Quantum bond vibrations in a C₁₁H₁₁⁺ skeleton with one five-membered ring

In a Su–Schrieffer–Heeger model without Coulomb terms, 10 π electrons in all, each of spin ½, move on 11 carbon atoms, bonded along 1–2–3–4–5–6–7–8–9–10–6, 3–11. The one-electron matrix h has −t on each of the 11 bonds, and each t is the coordinate of its own untruncated oscillator, with the potential (t − 1)²/κ and the quantum ω. In units of an unstrained bond's hopping, κ = 0.8 and ω = 0.05. Enclose the ground energy E, counted from the free oscillators' zero-point energy.

Bounds are rounded outwards (lower ones down, upper ones up), and both terms of a bond's energy are rounded so as to lower it. The tables' gaps come from the printed numbers.

At t = 1, det(x + h) = (x² + x − 1)(x⁹ − x⁸ − 9x⁷ + 8x⁶ + 25x⁵ − 19x⁴ − 22x³ + 13x² + 5x − 2). The occupied Hückel levels are −2.187, −1.892, −1.199, −0.730, −0.618, which before rounding give −13.251. A Lewis structure that doubles 1–2, 3–11, 5–6, 7–8, 9–10, at t = 1.8, gives E ≤ −5·2.8 = −14.

At any geometry the electrons' energy is at least −tr|X| − μ, with X = h − μ, and tr|X| ≤ tr(A + XA⁻¹X)/2 for every matrix A > 0. That is quadratic in the t's, so H lies above a set of softened harmonic oscillators. For μ = 0 and a diagonal A, each atom adds −A/2. A bond gains −ct², with c the mean of 1/A on its two atoms, and its ground energy is −c/(1 − κc) + (ω/2)(√(1 − κc) − 1).
A = 2.2, as in McClelland's bound, gives E ≥ −11·1.1 − 11(0.7143 + 0.0051) = −20.0134. Better, take A = 1.7 on the two atoms with one bond, 2.2 on the seven atoms with two bonds and 2.6 on the two atoms with three bonds:
one bond of type 1–2: c = 195/374, 1 − κc = 109/187, energy −0.8945 − 0.006
one bond of type 1–3: c = 215/442, 1 − κc = 135/221, energy −0.7963 − 0.0055
four bonds of type 2–2: c = 5/11, 1 − κc = 7/11, energy −0.7143 − 0.0051
five bonds of type 2–3: c = 60/143, 1 − κc = 95/143, energy −0.6316 − 0.0047
So E ≥ −(2·1.7 + 7·2.2 + 2·2.6)/2 − 1·0.9005 − 1·0.8018 − 4·0.7194 − 5·0.6363 = −19.7614.

From above, relaxing the bonds to t = 1 + κp, with p the bond order, moves the levels to −3.17, −2.76, −1.84, −1.25, −1.19, at an elastic cost of 3.631. From the unrounded levels, that determinant gives E ≤ −16.783, and mixing in states with one phonon and one electron–hole pair gives E ≤ −16.805 (20 ms). The unrounded levels' HOMO–LUMO gap goes from 0.316 to 0.907. The tables give upper minus lower bound relative to the upper bound's gain over Hückel, here 3.554. The choice A = |X|, with μ at the Fermi level, makes the inequality exact at one geometry. At the relaxed one its diagonal is 1.67, 2.06, 2.38, 1.83, 2.01, 2.17, 1.90, 1.91, 1.91, 1.90, 1.42. The first two rows are worked above, and the last bound is a separate certificate with a full matrix A.
A | E ≥ | gap
a number | −20.0134 | 90%
by number of bonds | −19.7614 | 83%
|X| with every t ≈ 1.48 | no bound: the oscillators are unstable | undefined
|X| at the relaxed geometry | no bound: the oscillators are unstable | undefined
optimized (70 ms) | −16.921 | 3.3%

The optimized A leaves frequencies of 0.12, 0.21, 0.31, 0.42, 0.58, 0.61, 0.62, 0.69, 0.74, 0.79, 0.81 times ω. Against the determinant it loses 0.138, 7.2% of that in the potential's minimum and 92.8% in zero-point energy, while the phonon admixture gains 0.022. Uncertified:
bonds | Hückel p | relaxed t | mean t in the lower bound
1–2 | 0.89 | 1.76 | 1.75
2–3 | 0.42 | 1.26 | 1.26
3–4 | 0.59 | 1.45 | 1.43
3–11 | 0.62 | 1.58 | 1.58
4–5 | 0.54 | 1.43 | 1.46
5–6 | 0.67 | 1.59 | 1.55
6–7, 6–10 | 0.43 | 1.28 | 1.30
7–8, 9–10 | 0.79 | 1.70 | 1.65
8–9 | 0.45 | 1.25 | 1.30

one change | range of relaxed t | E ≥, relaxed A | E ≥, optimized A | E ≤ | gap
ω = 0.03 | as above | unstable | −16.869 | −16.796 | 2.1%
ω = 0.3 | as above | unstable | −17.486 | −16.899 | 16%
ω = 0.5 | as above | unstable | −17.877 | −16.960 | 25%
ω = 1 | as above | unstable | −18.731 | −17.079 | 43%
κ = 0.1 | 1.04 to 1.09 | −13.705 | −13.705 | −13.684 | 4.8%
κ = 0.2 | 1.08 to 1.18 | −14.160 | −14.159 | −14.121 | 4.4%
κ = 0.3 | 1.11 to 1.28 | −14.616 | −14.614 | −14.561 | 4.0%
κ = 1.2 | 1.32 to 2.15 | unstable | −18.831 | −18.644 | 3.5%
κ = 1.5 | 1.35 to 2.45 | unstable | −20.304 | −20.042 | 3.9%